Charge transfer with three strictly correlated electrons on 5 sites of a simple cubic lattice

A finite lattice model has three electrons, at most one per site. The sites are A (0,0,0), B (1,0,0), C (2,0,0), D (2,0,1), E (2,1,1). The Coulomb pair energy 100/r is rounded to w = 100, 71, 58, 50, 45, 41 at squared distances r² = 1, 2, 3, 4, 5, 6. For 0 ≤ x ≤ 0.8 the mean occupations are ρ = A 0.2 + x, B 0.4, C 0.7, D 1 − x, E 0.7. A plan is a mixture of configurations (lists of occupied sites) with these means, and V(x) is the least mean repulsion of any plan.

The pair energies are
    B   C   D   E
A 100  50  45  41
B     100  71  58
C         100  71
D             100

Lower bounds. For a potential u on the sites, let c be the least of repulsion minus summed u over the 10 configurations. Averaging over a plan gives V(x) ≥ c + Σ u_i ρ_i(x), a line of slope u_A − u_D. Each u below is optimal at the stated x, and a configuration that attains c is in brackets.
1. At x = 0, u = (0, 76, 118, 118, 76) has c = 195 − 236 = −41 (ACD) and Σuρ = 284.2 − 118x, so V ≥ 243.2 − 118x.
2. At x = 0.8, u = (21, 88, 51, 17, 0) has c = 250 − 160 = 90 (ABC) and Σuρ = 92.1 + 4x, so V ≥ 182.1 + 4x.
3. Lines 1 and 2 cross at x ≈ 0.50, where u = (0, 67, 46, 46, 13) has c = 216 − 113 = 103 (ABD) and Σuρ = 114.1 − 46x, so V ≥ 217.1 − 46x.
4. Lines 1 and 3 cross at x ≈ 0.36, where u = (0, 67, 109, 109, 76) has c = 195 − 218 = −23 (ACD) and Σuρ = 265.3 − 109x, so V ≥ 242.3 − 109x.

Upper bounds. At both ends, and wherever the highest line changes, a plan attains it:
x = 0: 0.4 CDE + 0.3 BDE + 0.2 ACD + 0.1 BCD costs 0.4·271 + 0.3·229 + 0.2·195 + 0.1·271 = 243.2.
Lines 1 and 4, x = 0.9/9 = 0.1: 0.3 ACD + 0.3 BDE + 0.3 CDE + 0.1 BCE costs 0.3·195 + 0.3·229 + 0.3·271 + 0.1·229 = 231.4.
Lines 4 and 3, x = 25.2/63 = 0.4: 0.3 ACD + 0.3 ACE + 0.3 BDE + 0.1 BCE costs 0.3·195 + 0.3·162 + 0.3·229 + 0.1·229 = 198.7.
Lines 3 and 2, x = 35/50 = 0.7: 0.6 ACE + 0.3 ABD + 0.1 BCE costs 0.6·162 + 0.3·216 + 0.1·229 = 184.9.
x = 0.8: 0.6 ACE + 0.2 ABD + 0.1 ABC + 0.1 ABE costs 0.6·162 + 0.2·216 + 0.1·250 + 0.1·199 = 185.3.
Mixing neighbouring plans attains it in between, so V is exact throughout. Its greatest sag below its end-to-end chord is 15.55, and relative to that the largest gap was 64% with 2 lines and 15% with 3.

At a kink two potentials are optimal, so their difference stops a combination of counts n from fluctuating:
x | slope | in every optimal plan
0.1 | −118 → −109 | n(AE) = 1
0.4 | −109 → −46 | n(AB) = 1
0.7 | −46 → 4 | 25n(D) + 17n(E) + 8n(C) = 25, and also n(CD) = 1
For any bias b between −109 and −46, V(x) − bx is least at x = 0.4.